A spin glass with local fields on the square lattice, repeating every 16 sites

The infinite square lattice consists of the integer points (x, y), with metric R² = x² + y². Spins σ = ±1 have H = −Σ J σσ′ − Σ η σ, with bonds on the pairs at R² = 1. The couplings have periods (4,0) and (0,4). Counting x from 0 along each row, the rows y = 0 to 3 of a cell are abcd, efgh, ijkl, mnop. Two letters name a bond, which may cross into the next cell. Unless listed, J = 1 and η = 0.

Sample 1: J = −1 on cd, dh, ef, eh, hl; η = 1 on n; η = −2 on b, e; η = 2 on c, o.
Sample 2: J = −1 on ko; η = −1 on k; η = 1 on b; η = −2 on e, f; η = 2 on c.
Sample 3: J = −1 on ab, cg, dh, il, op; η = −1 on c, h, i, n; η = 1 on d; η = −2 on b, f, k.
Sample 4: J = −1 on cg, dp, im, ko; η = −1 on k, m, n, p; η = 1 on h; η = −2 on e; η = 2 on f, l.

Bound each sample's ground-state energy per cell, E₀, over all configurations of the infinite lattice.

Per cell, E = −S + 2W, where S is the sum of the strengths |J| and |η|, and W is that sum over the broken (positive) terms. A loop with a negative product of J, or a path [a…b] with a negative product of J and its two end fields, must break one of these terms. If such loops and paths are weighted so that those through each term add to at most its strength, their total weight is at most W. Those tried here repeat no letter, paths have at most 6 terms, and loops must close in the infinite lattice.

Sample 1 has S = 41. Its shortest candidates have 3 terms ([bc], [bn]), and the best weights give W ≥ 2. Breaking bc, bn in every cell would pay for these, but gives abfe no break. Allowing up to 4, 5, 6 terms (9, 20, 68 candidates) gives 5, 6, 7.
The certificate puts weight 1 on [bn], [bc], cdpo, ghlk, abfehd, [eijko], [eamno]. So E₀ ≥ −41 + 2·7 = −27.
Setting σ = −1 only on a, b, d, e, i, l, m, p breaks bc, bf, bn, ij, kl, mn, op, so W = 7 and E₀ = −27. The shortest loops and paths proved 29% of W. A ground state can break terms with spare strength only at zero density, and here these are cg, fg, fj, il, im, jn, lp, mp, c.

Sample 2 has S = 40. Its shortest candidate has 3 terms ([bf]), and the best weights give W ≥ 1. Breaking bf in every cell would pay for it, but gives jkon no break. Allowing up to 4 terms (8 candidates) gives 4.
The certificate puts weight 1 on klpo, [bae], [cgf], [cbf]. So E₀ ≥ −40 + 2·4 = −32.
Setting σ = −1 on the whole cell breaks ko, b, c (a single letter is a field), so W = 4 and E₀ = −32. The shortest loops and paths proved 25% of W. Strength is spare on ad, am, bn, cd, co, dh, dp, ef, eh, ei, fj, gh, gk, hl, ij, il, im, jk, jn, mn, mp, no, e, k.

Sample 3 has S = 43. Its shortest candidate has 3 terms ([cd]), and the best weights give W ≥ 1. Breaking cd in every cell would pay for it, but gives abfe no break. Allowing up to 4 terms (16 candidates) gives 6.
The certificate puts weight 1 on [cd], abnm, adhe, bcgf, klpo, [hli]. So E₀ ≥ −43 + 2·6 = −31.
Setting σ = −1 on the whole cell breaks ab, cg, dh, il, op, d, so W = 6 and E₀ = −31. The shortest loops and paths proved 17% of W. Strength is spare on co, dp, ef, ei, fj, gh, gk, ij, im, jk, jn, mp, no, b, f, k, n.

Sample 4 has S = 43. Its shortest candidates have 3 terms ([ef], [eh], [kl], [lp]), and the best weights give W ≥ 4. Breaking ef, eh, kl, lp in every cell would pay for these, but gives adpm no break. Allowing up to 4, 5, 6 terms (25, 56, 168 candidates) gives 8, 8, 9.
The certificate puts weight 1 on [kl], cdpo, ilpm, jkon, [ehl], [fbn], [eijf], [hdam], abcgfe. So E₀ ≥ −43 + 2·9 = −25.
Setting σ = −1 on the whole cell breaks cg, dp, im, ko, f, h, l, so W = 9 and E₀ = −25. The shortest loops and paths proved 44% of W. Strength is spare on gh, gk, mn, p.

All this took 0.2 s, with the cell's loops and paths already listed.